Lowest subband of a wire with a stepped section with 200 meV barriers

In this cross-section the outer rectangles reach to infinity. The inner columns are 5, 3 and 3 nm wide, and the inner rows, from the top, 6 and 5 nm high.

  1    2    3    4    5
  6   [7]  [8]  [9]  10
 11   12  [13]  14   15
 16   17   18   19   20

Brackets mark the well material, with V = 0 and effective mass m = 0.2. Elsewhere V = 200 meV and m = 0.22. Bound the lowest level E of −∇·c∇ + V in the plane, where c = (38.1/m) meV·nm². Then bound the probabilities of some well-occupied rectangles.

Bounds, including those on probabilities, are rounded outwards (lower ones down, upper ones up). Gaps and the probabilities' ranges come from the printed bounds.

In meV and nm, c = 190.5 in the well and 173.2 outside. Motion along any one column or row costs at least that line's one-dimensional lowest level ε.

line | well widths | ε ≥
column 1, 6, 11, 16 | no well | 200
column 2, 7, 12, 17 | 6 nm | 28.7
column 3, 8, 13, 18 | 11 nm | 11
column 4, 9, 14, 19 | 6 nm | 28.7
column 5, 10, 15, 20 | no well | 200
row 1, 2, 3, 4, 5 | no well | 200
row 6, 7, 8, 9, 10 | 11 nm | 11
row 11, 12, 13, 14, 15 | 3 nm | 70.4
row 16, 17, 18, 19, 20 | no well | 200

With ε as the potential along the other axis, and the smaller c throughout, the adiabatic bound is E ≥ 30.6 by columns and 33.0 by rows. Hard walls around an 11×6 nm rectangle give E ≤ 190.5×157π²/4356 ≤ 67.8, already a bound state.

Hersch's method gives each shared border its own number p, and adds p∫ψ² over that border to the energy on one side and −p∫ψ² on the other, which changes nothing in total. Each rectangle then separates into intervals with these Robin coefficients at their ends (c∂ψ/∂n + pψ = 0), and E is at least the lowest rectangle's level. The table gives each interval's two coefficients and its ground state, with rounded constants and coordinates measured within the rectangle, and adds up the exact levels, each rounded down.

rectangle | x ends: ground state | y ends: ground state | level ≥
1 | (open, −123): exp(0.710x) | (−115, open): exp(−0.664y) | 200 − 87.4 − 76.4 = 36.2
2 | (123, −2): sin(0.239x + 0.33) | (−173, open): exp(−0.999y) | 200 + 9.9 − 172.9 = 37.0
3 | (2, 21): cos(0.200x − 0.058) | (−172, open): exp(−0.993y) | 200 + 6.9 − 170.9 = 36.0
4 | (−21, 119): sin(0.257(3−x) + 0.36) | (−174, open): exp(−1.00y) | 200 + 11.4 − 174.9 = 36.5
5 | (−119, open): exp(−0.687x) | (−119, open): exp(−0.687y) | 200 − 81.8 − 81.8 = 36.4
6 | (open, −180): exp(1.04x) | (152, 115): sin(0.372y + 0.40) | 200 − 187.1 + 23.9 = 36.8
7 | (180, −13): sin(0.207x + 0.22) | (137, 173): sin(0.377(6−y) + 0.39) | 8.1 + 27.1 = 35.2
8 | (13, 33): cos(0.271x − 0.25) | (65, 172): sin(0.335(6−y) + 0.36) | 14.0 + 21.3 = 35.3
9 | (−33, 180): sin(0.228(3−x) + 0.24) | (116, 174): sin(0.369(6−y) + 0.38) | 9.9 + 25.9 = 35.8
10 | (−180, open): exp(−1.04x) | (128, 119): sin(0.366y + 0.46) | 200 − 187.1 + 23.1 = 36.0
11 | (open, −73): exp(0.422x) | (157, −152): sinh(0.878y + 2.1) | 200 − 30.8 − 133.5 = 35.7
12 | (73, −98): cosh(0.566x + 0.96) | (70, −137): cosh(0.791y + 0.56) | 200 − 55.6 − 108.5 = 35.9
13 | (98, 122): cos(0.542x − 0.76) | (200, −65): sinh(0.328y + 0.32) | 56.0 − 20.5 = 35.5
14 | (−122, 109): cosh(0.706(3−x) + 1.4) | (86, −116): cosh(0.670y + 0.95) | 200 − 86.3 − 77.8 = 35.9
15 | (−109, open): exp(−0.629x) | (102, −128): cosh(0.739y + 1.1) | 200 − 68.7 − 94.7 = 36.6
16 | (open, −62): exp(0.358x) | (open, −157): exp(0.907y) | 200 − 22.2 − 142.4 = 35.4
17 | (62, −153): cosh(0.884x + 0.43) | (open, −70): exp(0.404y) | 200 − 135.3 − 28.3 = 36.4
18 | (153, 145): cos(0.627x − 0.95) | (open, −200): exp(1.15y) | 200 + 68.1 − 231.0 = 37.1
19 | (−145, 134): cosh(0.838(3−x) + 1.6) | (open, −86): exp(0.497y) | 200 − 121.6 − 42.8 = 35.6
20 | (−134, open): exp(−0.774x) | (open, −102): exp(0.589y) | 200 − 103.7 − 60.1 = 36.2

Hence E ≥ 35.2, set by rectangle 7. Subdividing tightens this. Each row below uses the optimal p on its grid for the lower bound, and Rayleigh–Ritz with piecewise biquadratic functions for the upper one. Those end in exponential tails.

parts per inner side | per open side | numbers p | lower | upper | gap/upper | time
1 | 1 | 31 | 35.49 | 36.52 | 2.8% | 6 ms
2 | 2 | 142 | 35.74 | 36.18 | 1.2% | 20 ms
4 | 4 | 604 | 35.92 | 36.05 | 0.36% | 0.2 s
8 | 8 | 2488 | 35.993 | 36.021 | 0.078% | 0.3 s
16 | 17 | 10676 | 36.0124 | 36.0192 | 0.019% | 1.4 s

Against 36.0192, the adiabatic 33.0 is 8.4% too low, Hersch's 35.2 is 2.3% too low, and the hard-wall value is 1.88 times as high.

Add a potential ±v where the ground state has probability P. As a trial state it gives E(±v) ≤ E ± vP, so with E ≤ 36.0192, Hersch's lower bounds on E(+v) and E(−v) confine P.

place | v | E(+v) ≥ | E(−v) ≥ | proved range of P | best trial state
8 | 2 | 36.8010 | 35.1709 | 39.0% to 42.5% | 40.8%
7 | 2 | 36.6700 | 35.2817 | 32.5% to 36.9% | 34.7%
9 | 2 | 36.2884 | 35.6846 | 13.4% to 16.8% | 15.1%
13 | 5 | 36.2349 | 35.7286 | 4.3% to 5.9% | 5.0%
the barrier | 5 | 36.2110 | 35.7699 | 3.8% to 5.0% | 4.4%